Sharing the kinetic energy among the terms of the potential −2/r^(3/2) + r³ in four dimensions

In the continuum in four dimensions, H = −∇² + V(r) (ħ = 1, mass ½), with V(r) = −2/r^(3/2) + r³. Bound the lowest level E for ℓ = 0, ℓ = 2 and ℓ = 4 by splitting H into two one-term problems. Errors, in brackets, are relative to the kinetic energy.

Bounds are rounded outwards (lower ones down, upper ones up), and the scaled levels ε are rounded down. Errors come from the printed numbers.

Give each term a share x of T = −∇². The lowest level of a sum is at least the sum of the lowest levels, which by scaling are 16ε/x³ for −2/r^(3/2) and x^(3/5) ε for r³. Each ε is the level for coefficients of unit size. It depends on λ, where the centrifugal term is (λ² − ¼)/r². Validated node counts bound ε from below. The best shares make ⟨T⟩ equal in the pieces' own ground states. Next, λ²/r² can have its own shares y, so that a piece's kinetic part is proportional to x(−d²/dr² − 1/(4r²)) + yλ²/r², and its own λ is λ√(y/x). The best y make the pieces agree on ⟨1/r²⟩ too. Moments are uncertified, as is a piece's slack, which is its energy in the true state minus its lowest level. Errors are measured from the middle of the true level's interval.

For ℓ = 0, λ = 1, and the true level has 1.9118 < E < 1.9119, ⟨T⟩ ≈ 4.51 and ⟨1/r²⟩ ≈ 2.82. With ε = −0.0178006 and 4.78991, equal shares give −2.278 + 3.160, or E ≥ 0.88 (23%), and ⟨T⟩ ≈ 13.7 and 3.79. Shares 0.662 and 0.338 give −0.982 + 2.498, or E ≥ 1.51 (8.9%), with ⟨T⟩ ≈ 4.45 and 4.44, and ⟨1/r²⟩ ≈ 3.33 and 2.12. With both kinds of share:
term | x | y | own λ | ε | level | ⟨1/r²⟩ | share of slack
−2/r^(3/2) | 0.31 | 0.816 | 1.6224 | −0.0018037 | −0.9687 | 2.94 | 67%
r³ | 0.69 | 0.184 | 0.51640 | 3.49336 | 2.7961 | 2.93 | 33%
This sums to E ≥ 1.827 (1.9%), so y removes 79% of the error. The radial function exp(−½(r/b)²) has ⟨H⟩ ≈ 2/b² − 1.8128/b^(3/2) + 3.32335b³. At b = 0.704 that is 4.035 − 3.069 + 1.160, so E ≤ 2.13 (4.8%). The radial function exp(−½(r/b)^1.4) has ⟨H⟩ ≈ 0.855772/b² − 1.05405/b^(3/2) + 13.6348b³. At b = 0.439 that is 4.4405 − 3.6238 + 1.1536, so E ≤ 1.971 (1.3%).

For ℓ = 2, λ = 3, and the true level has 9.46641 < E < 9.46642, ⟨T⟩ ≈ 6.82 and ⟨1/r²⟩ ≈ 0.566. With ε = −0.0000746152 and 10.6924, equal shares give −0.010 + 7.054, or E ≥ 7.04 (36%), and ⟨T⟩ ≈ 0.0573 and 8.47. Shares 0.151 and 0.849 give −0.347 + 9.692, or E ≥ 9.34 (1.9%), with ⟨T⟩ ≈ 6.89 and 6.85, and ⟨1/r²⟩ ≈ 0.686 and 0.556. With both kinds of share:
term | x | y | own λ | ε | level | ⟨1/r²⟩
−2/r^(3/2) | 0.022 | 0.179 | 8.5573 | −0.000000210865 | −0.31685 | 0.567
r³ | 0.978 | 0.821 | 2.7487 | 9.91173 | 9.78031 | 0.567
This sums to E ≥ 9.4634 (0.044%), so y removes 98% of the error. The radial function r² exp(−½(r/b)^2.1) has ⟨H⟩ ≈ 4.50422/b² − 0.921461/b^(3/2) + 7.27961b³. At b = 0.813 that is 6.81457 − 1.25702 + 3.91183, so E ≤ 9.4694 (0.044%).

For ℓ = 4, λ = 5, and the true level has 16.330526 < E < 16.330528, ⟨T⟩ ≈ 10.6 and ⟨1/r²⟩ ≈ 0.349. With ε = −0.00000449113 and 17.2122, equal shares give −0.0006 + 11.36, or E ≥ 11.3 (47%), and ⟨T⟩ ≈ 0.00345 and 13.6. Shares 0.0671 and 0.9329 give −0.2379 + 16.5096, or E ≥ 16.271 (0.56%), with ⟨T⟩ ≈ 10.6 and 10.6, and ⟨1/r²⟩ ≈ 0.398 and 0.348. With both kinds of share:
term | x | y | own λ | ε | level | ⟨1/r²⟩
−2/r^(3/2) | 0.0081 | 0.075 | 15.215 | −0.00000000741047 | −0.223106 | 0.349
r³ | 0.9919 | 0.925 | 4.8284 | 16.6338 | 16.552828 | 0.349
This sums to E ≥ 16.32972 (0.0076%), so y removes 99% of the error. The radial function r⁴ exp(−½(r/b)^2.2) has ⟨H⟩ ≈ 7.76837/b² − 0.704636/b^(3/2) + 10.55414b³. At b = 0.856 that is 10.60187 − 0.88972 + 6.61979, so E ≤ 16.3320 (0.014%).